Frustrating spins 2 on a bow tie

All 5 sites have spin s = 2. H = Σ J Sᵢ·Sⱼ over 6 bonds:
J = 1 on 1–2, 1–4, 2–3, 4–5
J = x on 1–3, 1–5
As x rises from 0, bound the first point x* at which the ground state's total spin changes.

Bounds are rounded outwards (lower ones down, upper ones up), and the intercepts and slopes of the states' lines are rounded up. Percentages come from the printed bounds.

Write H = A + xB. For x ≤ 0, Lieb–Mattis applies to the sublattices {1,3,5} and {2,4}, of spins 3×2 = 6 and 2×2 = 4, so S = 2. Let E be the lowest energy with S = 2, and F that of the other 10 sectors. Certified diagonalization (<0.1 s) gives, at x = 0:
S | multiplets | energy ≥ | slope ⟨B⟩ ≤
0 | 16 | −17.173 | 3.079
1 | 45 | −18.428 | 5.322
2 | 65 | −19.604 | 7.565
3 | 70 | −17.595 | 7.473
4 | 64 | −14.952 | 7.301
5 | 51 | −11.662 | 7.073
The 5 sectors left out have energy ≥ −7.700.

Split B into solvable pieces, with S(…) summing spins:
  S₁·S(3,5) ≥ −2×(4 + 1) = −10
So B ≥ −10. By Weyl, F ≥ −18.428 − 10x while E's state at x = 0 gives E ≤ −19.603 + 7.565x, so x* ≥ 1.175/17.565 ≥ 0.0668.

E and F are concave, so they lie above their chords and below their states' lines ⟨A⟩ + x⟨B⟩. The spin holds while one of E's lines is under F's chords, and has changed once one of F's lines is under E's chords.
x = 2: E ≥ −23.296 with line −5.782 − 8.756x, and F ≥ −23.218 (S = 1) with line −5.441 − 8.888x.
  −19.603 + 7.565x minus F's chord is −1.175 at 0 and 18.745 at 2, so x* ≥ 2×1.175/19.92 ≥ 0.11.
x = 1: E ≥ −16.001 with line −10.999 − 4.999x, and F ≥ −16.001 (S = 0) with line −12.999 − 2.999x.
  −19.603 + 7.565x minus F's chord is −1.175 at 0 and 3.963 at 1, so x* ≥ 1×1.175/5.138 ≥ 0.22.
x = 0.5: E ≥ −15.953 with line −19.293 + 6.682x, and F ≥ −15.895 (S = 1) with line −18.182 + 4.576x.
  [0, 0.5] is safe: at worst, at 0.5, −15.952 < −15.895.
  −19.293 + 6.682x minus F's chord is −0.057 at 0.5 and 3.39 at 1, so x* ≥ 0.5 + 0.5×0.057/3.447 ≥ 0.50.
x = 0.8: E ≥ −15.182 with line −12.877 − 2.88x, and F ≥ −15.559 (S = 0) with line −14.675 − 1.104x.
  −19.293 + 6.682x minus F's chord is −0.057 at 0.5 and 1.6116 at 0.8, so x* ≥ 0.5 + 0.3×0.057/1.6686 ≥ 0.51.
  −14.675 − 1.104x minus E's chord is 0.726 at 0.5 and −0.3762 at 0.8, so x* ≤ 0.5 + 0.3×0.726/1.1022 ≤ 0.70.
x = 0.6: E ≥ −15.3378 with line −18.5191 + 5.3023x, and F ≥ −15.6284 (S = 0) with line −16.5378 + 1.5158x.
  −19.293 + 6.682x minus F's chord is −0.057 at 0.5 and 0.3446 at 0.6, so x* ≥ 0.5 + 0.1×0.057/0.4016 ≥ 0.514.
  −16.5378 + 1.5158x minus E's chord is 0.1731 at 0.5 and −0.29052 at 0.6, so x* ≤ 0.5 + 0.1×0.1731/0.46362 ≤ 0.538.
x = 0.53: E ≥ −15.7558 with line −19.1711 + 6.4441x, and F ≥ −15.7596 (S = 1) with line −18.0938 + 4.4045x.
  −19.1711 + 6.4441x minus F's chord is −0.05405 at 0.5 and 0.003873 at 0.53, so x* ≥ 0.5 + 0.03×0.05405/0.057923 ≥ 0.5279.
  −18.0938 + 4.4045x minus E's chord is 0.06145 at 0.5 and −0.003615 at 0.53, so x* ≤ 0.5 + 0.03×0.06145/0.065065 ≤ 0.5284.

So 0.5279 ≤ x* ≤ 0.5284. The width is 0.095% of the lower end, and Weyl's bound reached 13% of that end. To first order in x, S = 1 would cross at (−18.428 + 19.604)/(7.565 − 5.322) ≈ 0.524. Classical spins start to cant near 0.500. Further diagonalization finds a ground state with S = 1 at x = 0.53; S = 0, 1 or 2 (tied to rounding) at x = 1; S = 2 at x = 1.5, 2, 3, 5 and 10.